O₂¹⁴⁺ at a bond length of 0.4: a two-sided bound from Temple's inequality, with a James–Coolidge function

Electrons 1 and 2 move around two fixed nuclei on the z axis: A, of charge 8, at z = −0.2, and B, of charge 8, at z = 0.2. Electron 1's distances from them are a₁ and b₁, electron 2's are a₂ and b₂, u is the distance between the electrons, and ∇ acts on the coordinates of both. E is the ground-state energy. In atomic units, without the constant Coulomb energy between A and B,
  H = −∇²/2 + V, with V = −8/a₁ − 8/a₂ − 8/b₁ − 8/b₂ + 1/u.
The task is to bound E from both sides, without a basis set. Proved bounds are rounded outwards at each step, starting from unrounded values, and the window comes from the printed bounds.

Use the prolate spheroidal coordinates λ₁ = (a₁ + b₁)/0.4 and μ₁ = (a₁ − b₁)/0.4, let p₁ = λ₁² − μ₁², and likewise for electron 2, so that V = 1/u − 80λ₁/p₁ − 80λ₂/p₂. The ground state is unique and positive, so it is a function of λ₁, μ₁, λ₂, μ₂ and u that is symmetric in 1 and 2, and even when μ₁ and μ₂ both change sign. With Δ = ∇²,
  |∇λ₁|² = 25(λ₁² − 1)/p₁, |∇μ₁|² = 25(1 − μ₁²)/p₁, |∇u|² = 2, Δλ₁ = 50λ₁/p₁, Δμ₁ = −50μ₁/p₁, Δu = 4/u,
  ∇λ₁·∇u = (λ₁(p₁ − λ₂² − μ₂² + 25u²) + 2λ₂μ₁μ₂)/(2up₁),
  ∇μ₁·∇u = −(μ₁(−p₁ − λ₂² − μ₂² + 25u²) + 2λ₁λ₂μ₂)/(2up₁),
and likewise with 1 and 2 exchanged. The other products of gradients are 0.

Let E₁ be the next level among states of this form. On these states (H − E)(H − E₁) ≥ 0, as no level lies between. For a trial state with mean ⟨H⟩ < E₁ and variance σ² = ⟨H²⟩ − ⟨H⟩², that gives
  ⟨H⟩ − σ²/(E₁ − ⟨H⟩) ≤ E ≤ ⟨H⟩ (Temple's inequality).
E₁ may be replaced by a proved lower bound that is still above ⟨H⟩, but not by a variational estimate, which is too high. So first bound E₁ from below.

Leaving out the repulsion can only lower each level, and leaves sums of two orbital energies. The two orbitals have opposite angular momenta about the axis, and a larger angular momentum costs more. The lowest such state of this form is 1σg², and every other is at least as high as 1σg2σg, 1σu² or 1πu².

To bound the orbital energies from below, let T = (k² − ∇²)/2 for one electron, and let −U be its attraction to the nuclei. By the Birman–Schwinger principle, it has as many levels below −k²/2 as kT⁻¹U has eigenvalues above k. For one nucleus of charge Z, that operator's eigenvalues are Z/n, and its eigenfunctions are the Sturmians of shell n, which are hydrogen-like orbitals that all have the exponent k. Keep the shells n ≤ N on each nucleus, and raise its other eigenvalues to Z/(N + 1). The result is the constant 16/(N + 1) plus an operator of finite rank, whose eigenvalues come from the Sturmians' overlaps, such as (1 + kR) exp(−kR) for two 1s Sturmians a distance R apart. Solving for k, separately for each parity in x, y and z, gives these lower bounds:
  orbital | N = 1 | N = 2 | N = 3
  1σg | −74.30 | −61.83 | −58.65
  2σg | −32.01 | −24.72 | −21.54
  1σu | −69.62 | −53.77 | −48.63
  1πu | −32.01 | −25.70 | −24.58
Those for N = 3 were verified in interval arithmetic. They give −80.19 for 1σg2σg, −97.26 for 1σu² and −49.16 for 1πu², which proves E₁ ≥ −97.26.

Now take ψ = P exp(−S), with P a polynomial and S = α(λ₁ + λ₂). Then
  Hψ = (WP + ∇S·∇P − ΔP/2) exp(−S), with W = V + ΔS/2 − |∇S|²/2.
If every term of P has a factor 1 + u/2 or u², the pole 1/u cancels. The variance is the mean square of Hψ/ψ − ⟨H⟩, the deviation of the local energy. The tables of regions show where that is large, but do not steer the search. Each round screens the unused terms in a fixed list of 42, with rough integrals and exponents. It shortlists the three that look best and, at random, up to three that look poorer, optimizes these more accurately, and keeps whichever gives the least σ². From round 4 on, it also keeps the runner-up, not counting near-ties, if that cuts σ² by a further 12% or so. For each state that is kept, P is optimized again after S is rounded. These rounds are only computed, and the last state is then treated rigorously.

Start with S = 2(λ₁ + λ₂) and P = 1 + u/2.
Then ⟨H⟩ ≈ −102.9 and σ² ≈ 670. Temple's correction is about 670/5.6 ≈ 120.

Round 1. Of five regions, which may overlap, these have the largest shares of the variance:
  region | probability | share of σ² | mean deviation there
  an electron within 0.05 of a nucleus | 4% | 58% | −70
  μ₁μ₂ > 0.4 | 6% | 20% | −31
  μ₁μ₂ < −0.4 | 8% | 25% | −31
With the parameters that minimize σ² for each shortlisted term:
  term | its coefficient | ⟨H⟩ | σ²
  (1 + u/2)(λ₁μ₁²μ₂² + λ₂μ₁²μ₂²) | 0.89 | −106.68 | 377
  (1 + u/2)(λ₁μ₂² + λ₂μ₁²) | 0.86 | −108.44 | 109
  (1 + u/2)(μ₁² + μ₂²) | 1.4 | −108.68 | 77.9
  (1 + u/2)(λ₁λ₂μ₁² + λ₁λ₂μ₂²) | 1.0 | −108.17 | 153
  (1 + u/2)(λ₁ + λ₂) | no gain (meaning under about 1%)
  (1 + u/2)(λ₁² + λ₂²) | 0.17 | −102.95 | 655
Keep (1 + u/2)(μ₁² + μ₂²). Rounded, S = 2(λ₁ + λ₂) and P = (1 + u/2)(1 + 1.4(μ₁² + μ₂²)).
Then ⟨H⟩ ≈ −108.65 and σ² ≈ 78. Temple's correction is about 78/11 ≈ 7.1.

Round 2. Of five regions, which may overlap, these have the largest shares of the variance:
  region | probability | share of σ² | mean deviation there
  an electron within 0.05 of a nucleus | 8% | 50% | −6
  μ₁μ₂ > 0.4 | 13% | 29% | −4
  μ₁μ₂ < −0.4 | 17% | 35% | −5
With the parameters that minimize σ² for each shortlisted term:
  term | its coefficient | ⟨H⟩ | σ²
  μ₁²μ₂²(1 + u/2) | 1.4 | −108.95 | 32.5
  (1 + u/2)(λ₁² + λ₂²) | 0.036 | −108.67 | 77.0
  (1 + u/2)(λ₁μ₁²μ₂² + λ₂μ₁²μ₂²) | 0.52 | −108.92 | 38.1
  (1 + u/2)(μ₁⁴μ₂² + μ₁²μ₂⁴) | 0.71 | −109.01 | 13.5
  (1 + u/2)(λ₁²μ₁μ₂ + λ₂²μ₁μ₂) | no gain
Keep (1 + u/2)(μ₁⁴μ₂² + μ₁²μ₂⁴). Rounded, S = 1.93(λ₁ + λ₂) and P = (1 + u/2)(1 + 1.3(μ₁² + μ₂²) + 0.7(μ₁⁴μ₂² + μ₁²μ₂⁴)).
Then ⟨H⟩ ≈ −109.00 and σ² ≈ 14. Temple's correction is about 14/12 ≈ 1.2.

Round 3. Of five regions, which may overlap, these have the largest shares of the variance:
  region | probability | share of σ² | mean deviation there
  an electron within 0.05 of a nucleus | 9% | 27% | −1
  an electron over 0.3 from both nuclei | 18% | 20% | 0.8
  μ₁μ₂ > 0.4 | 15% | 11% | 0.1
With the parameters that minimize σ² for each shortlisted term:
  term | its coefficient | ⟨H⟩ | σ²
  (1 + u/2)(μ₁⁴ + μ₂⁴) | 0.16 | −109.02 | 7.22
  μ₁³μ₂³(1 + u/2) | no gain
  (1 + u/2)(λ₁μ₁⁴ + λ₂μ₂⁴) | 0.13 | −109.01 | 8.37
  (1 + u/2)(λ₁μ₂⁴ + λ₂μ₁⁴) | 0.095 | −109.02 | 8.22
Keep (1 + u/2)(μ₁⁴ + μ₂⁴). Rounded, S = 1.93(λ₁ + λ₂) and P = (1 + u/2)(1 + μ₁² + μ₂² + 0.58(μ₁⁴μ₂² + μ₁²μ₂⁴) + 0.16(μ₁⁴ + μ₂⁴)).
Then ⟨H⟩ ≈ −109.02 and σ² ≈ 7.5. Temple's correction is about 7.5/12 ≈ 0.63.

Round 4. Of five regions, which may overlap, these have the largest shares of the variance:
  region | probability | share of σ² | mean deviation there
  an electron within 0.05 of a nucleus | 8% | 18% | −0.6
  an electron over 0.3 from both nuclei | 19% | 17% | 1.2
  μ₁μ₂ < −0.4 | 19% | 27% | −2.1
With the parameters that minimize σ² for each shortlisted term:
  term | its coefficient | ⟨H⟩ | σ²
  u² | −0.44 | −109.02 | 6.31
  μ₁²μ₂²(1 + u/2) | 0.70 | −109.04 | 3.88
  (1 + u/2)(λ₁²μ₂² + λ₂²μ₁²) | no gain
  (1 + u/2)(λ₁μ₁²μ₂² + λ₂μ₁²μ₂²) | 0.21 | −109.03 | 4.37
Keep μ₁²μ₂²(1 + u/2). Rounded, S = 1.93(λ₁ + λ₂) and P = (1 + u/2)(1 + 0.9(μ₁² + μ₂²) + 0.3(μ₁⁴μ₂² + μ₁²μ₂⁴) + 0.23(μ₁⁴ + μ₂⁴) + 0.7μ₁²μ₂²).
Then ⟨H⟩ ≈ −109.04 and σ² ≈ 4.0. Temple's correction is about 4.0/12 ≈ 0.33.

Round 5. Of five regions, which may overlap, these have the largest shares of the variance:
  region | probability | share of σ² | mean deviation there
  an electron within 0.05 of a nucleus | 9% | 18% | 0.7
  an electron over 0.3 from both nuclei | 18% | 23% | 1.0
  μ₁μ₂ > 0.4 | 15% | 28% | 0.6
With the parameters that minimize σ² for each shortlisted term:
  term | its coefficient | ⟨H⟩ | σ²
  u²(μ₁² + μ₂²) | −0.67 | −109.03 | 2.82
  (1 + u/2)(μ₁³μ₂ + μ₁μ₂³) | no gain
  (1 + u/2)(λ₁μ₂⁴ + λ₂μ₁⁴) | no gain
  u² | −0.43 | −109.04 | 3.01
  u²(λ₁μ₁² + λ₂μ₂²) | −0.30 | −109.04 | 2.98
Keep u²(μ₁² + μ₂²). Rounded, S = 1.9(λ₁ + λ₂) and P = (1 + u/2)(1 + 0.94(μ₁² + μ₂²) + 0.3(μ₁⁴μ₂² + μ₁²μ₂⁴) + 0.25(μ₁⁴ + μ₂⁴) + 0.75μ₁²μ₂²) − 0.7u²(μ₁² + μ₂²).
Then ⟨H⟩ ≈ −109.03 and σ² ≈ 2.9. Temple's correction is about 2.9/12 ≈ 0.24.

Round 6. With the parameters that minimize σ² for each shortlisted term:
  term | its coefficient | ⟨H⟩ | σ²
  (1 + u/2)(λ₁μ₁⁴ + λ₂μ₂⁴) | no gain
  u⁴ | −0.37 | −109.04 | 2.64
  u² | −0.36 | −109.03 | 2.20
Two more, within 2% of the best, are left out of the table.
Keep u². Rounded, S = 1.89(λ₁ + λ₂) and P = (1 + u/2)(1 + 0.93(μ₁² + μ₂²) + 0.28(μ₁⁴μ₂² + μ₁²μ₂⁴) + 0.25(μ₁⁴ + μ₂⁴) + 0.7μ₁²μ₂²) − 0.6u²(μ₁² + μ₂²) − 0.4u².
Then ⟨H⟩ ≈ −109.03 and σ² ≈ 2.2. Temple's correction is about 2.2/12 ≈ 0.18.

Round 7. Of five regions, which may overlap, these have the largest shares of the variance:
  region | probability | share of σ² | mean deviation there
  an electron within 0.05 of a nucleus | 9% | 18% | 0.2
  μ₁μ₂ > 0.4 | 16% | 32% | 1.3
  μ₁μ₂ < −0.4 | 18% | 27% | −1.5
With the parameters that minimize σ² for each shortlisted term:
  term | its coefficient | ⟨H⟩ | σ²
  λ₁λ₂u² | no gain
  μ₁μ₂(1 + u/2) | −0.20 | −109.07 | 1.18
  (1 + u/2)(λ₁μ₁μ₂ + λ₂μ₁μ₂) | −0.063 | −109.07 | 1.34
  λ₁λ₂μ₁μ₂(1 + u/2) | −0.051 | −109.06 | 1.72
Keep μ₁μ₂(1 + u/2). Rounded, S = 1.89(λ₁ + λ₂) and P = (1 + u/2)(1 + 0.93(μ₁² + μ₂²) + 0.3(μ₁⁴μ₂² + μ₁²μ₂⁴) + 0.24(μ₁⁴ + μ₂⁴) + 0.7μ₁²μ₂² − 0.2μ₁μ₂) − 0.5u²(μ₁² + μ₂²) − 0.5u².
Then ⟨H⟩ ≈ −109.07 and σ² ≈ 1.2. Temple's correction is about 1.2/12 ≈ 0.10.

Round 8. With the parameters that minimize σ² for each shortlisted term:
  term | its coefficient | ⟨H⟩ | σ²
  (1 + u/2)(λ₁μ₁μ₂³ + λ₂μ₁³μ₂) | −0.025 | −109.07 | 1.10
  (1 + u/2)(λ₁μ₁³μ₂ + λ₂μ₁μ₂³) | −0.052 | −109.07 | 0.997
  λ₁λ₂μ₁μ₂(1 + u/2) | −0.015 | −109.07 | 1.15
  u²(μ₁⁴ + μ₂⁴) | no gain
  u²(μ₁³μ₂ + μ₁μ₂³) | −0.22 | −109.07 | 1.10
  λ₁λ₂(1 + u/2) | 0.015 | −109.07 | 1.14
Keep (1 + u/2)(λ₁μ₁³μ₂ + λ₂μ₁μ₂³). Rounded, S = 1.88(λ₁ + λ₂) and P = (1 + u/2)(1 + 0.94(μ₁² + μ₂²) + 0.28(μ₁⁴μ₂² + μ₁²μ₂⁴) + 0.25(μ₁⁴ + μ₂⁴) + 0.7μ₁²μ₂² − 0.2μ₁μ₂ − 0.05(λ₁μ₁³μ₂ + λ₂μ₁μ₂³)) − 0.7u²(μ₁² + μ₂²) − 0.5u².
Then ⟨H⟩ ≈ −109.07 and σ² ≈ 1.0. Temple's correction is about 1.0/12 ≈ 0.083.

Round 9. Of five regions, which may overlap, these have the largest shares of the variance:
  region | probability | share of σ² | mean deviation there
  an electron within 0.05 of a nucleus | 9% | 26% | 0.1
  an electron over 0.3 from both nuclei | 18% | 34% | 0.6
  μ₁μ₂ > 0.4 | 14% | 27% | within ±0.05
With the parameters that minimize σ² for each shortlisted term:
  term | its coefficient | ⟨H⟩ | σ²
  (1 + u/2)(λ₁³ + λ₂³) | −0.0025 | −109.075 | 0.911
  (1 + u/2)(λ₁² + λ₂²) | −0.0083 | −109.075 | 0.931
  u³ | 0.35 | −109.073 | 0.931
  μ₁³μ₂³(1 + u/2) | 0.028 | −109.073 | 0.980
Keep (1 + u/2)(λ₁³ + λ₂³). Rounded, S = 1.88(λ₁ + λ₂) and P = (1 + u/2)(1 + 0.93(μ₁² + μ₂²) + 0.28(μ₁⁴μ₂² + μ₁²μ₂⁴) + 0.25(μ₁⁴ + μ₂⁴) + 0.7μ₁²μ₂² − 0.2μ₁μ₂ − 0.06(λ₁μ₁³μ₂ + λ₂μ₁μ₂³) − 0.0025(λ₁³ + λ₂³)) − 0.7u²(μ₁² + μ₂²) − 0.35u².
Then ⟨H⟩ ≈ −109.074 and σ² ≈ 0.94. Temple's correction is about 0.94/12 ≈ 0.078.

Round 10. With the parameters that minimize σ² for each shortlisted term:
  term | its coefficient | ⟨H⟩ | σ²
  (1 + u/2)(λ₁μ₁μ₂ + λ₂μ₁μ₂) | no gain
  u³ | 0.51 | −109.076 | 0.777
  u³(λ₁ + λ₂) | 0.076 | −109.076 | 0.797
One more, within 2% of the best, is left out of the table.
Keep u³. Rounded, S = 1.87(λ₁ + λ₂) and P = (1 + u/2)(1 + 0.93(μ₁² + μ₂²) + 0.28(μ₁⁴μ₂² + μ₁²μ₂⁴) + 0.25(μ₁⁴ + μ₂⁴) + 0.7μ₁²μ₂² − 0.18μ₁μ₂ − 0.06(λ₁μ₁³μ₂ + λ₂μ₁μ₂³) − 0.004(λ₁³ + λ₂³)) − 0.9u²(μ₁² + μ₂²) − 0.6u² + 0.5u³.
Then ⟨H⟩ ≈ −109.076 and σ² ≈ 0.80. Temple's correction is about 0.80/12 ≈ 0.067.

Round 11. Of five regions, which may overlap, these have the largest shares of the variance:
  region | probability | share of σ² | mean deviation there
  an electron within 0.05 of a nucleus | 9% | 30% | within ±0.05
  an electron over 0.3 from both nuclei | 18% | 34% | 0.2
  μ₁μ₂ > 0.4 | 14% | 29% | 0.2
With the parameters that minimize σ² for each shortlisted term:
  term | its coefficient | ⟨H⟩ | σ²
  u²(μ₁⁴ + μ₂⁴) | −0.10 | −109.076 | 0.755
  μ₁μ₂u³ | 0.46 | −109.077 | 0.713
  u²(λ₁μ₁² + λ₂μ₂²) | no gain
  (1 + u/2)(λ₁ + λ₂) | 0.059 | −109.077 | 0.682
  (1 + u/2)(λ₁μ₁²μ₂² + λ₂μ₁²μ₂²) | −0.077 | −109.077 | 0.703
  μ₁³μ₂³(1 + u/2) | no gain
Keep (1 + u/2)(λ₁ + λ₂). Rounded, S = 1.9(λ₁ + λ₂) and P = (1 + u/2)(1 + 1.07(μ₁² + μ₂²) + 0.32(μ₁⁴μ₂² + μ₁²μ₂⁴) + 0.28(μ₁⁴ + μ₂⁴) + 0.8μ₁²μ₂² − 0.23μ₁μ₂ − 0.05(λ₁μ₁³μ₂ + λ₂μ₁μ₂³) − 0.007(λ₁³ + λ₂³) + 0.07(λ₁ + λ₂)) − 0.8u²(μ₁² + μ₂²) − 0.9u² + 0.7u³.
Then ⟨H⟩ ≈ −109.077 and σ² ≈ 0.70. Temple's correction is about 0.70/12 ≈ 0.058.
One more round still finds a gain, but only 11 rounds were planned, so stop here.

For the last state kept, Neumann's expansion of 1/u reduces the integrals to one dimension, where they were enclosed in interval arithmetic. One term of (Hψ)² has a factor 1/u², which that expansion can't treat. It is the square of a vector's component along the line between the electrons, and where they are close it was bounded by the whole vector's square, which adds a little to the variance. The result is ⟨H⟩ ≈ −109.07739 and σ² ≤ 0.699. Temple's correction is at most 0.699/11.8 ≤ 0.0593, which proves −109.1367 ≤ E ≤ −109.0773, a window of 0.059.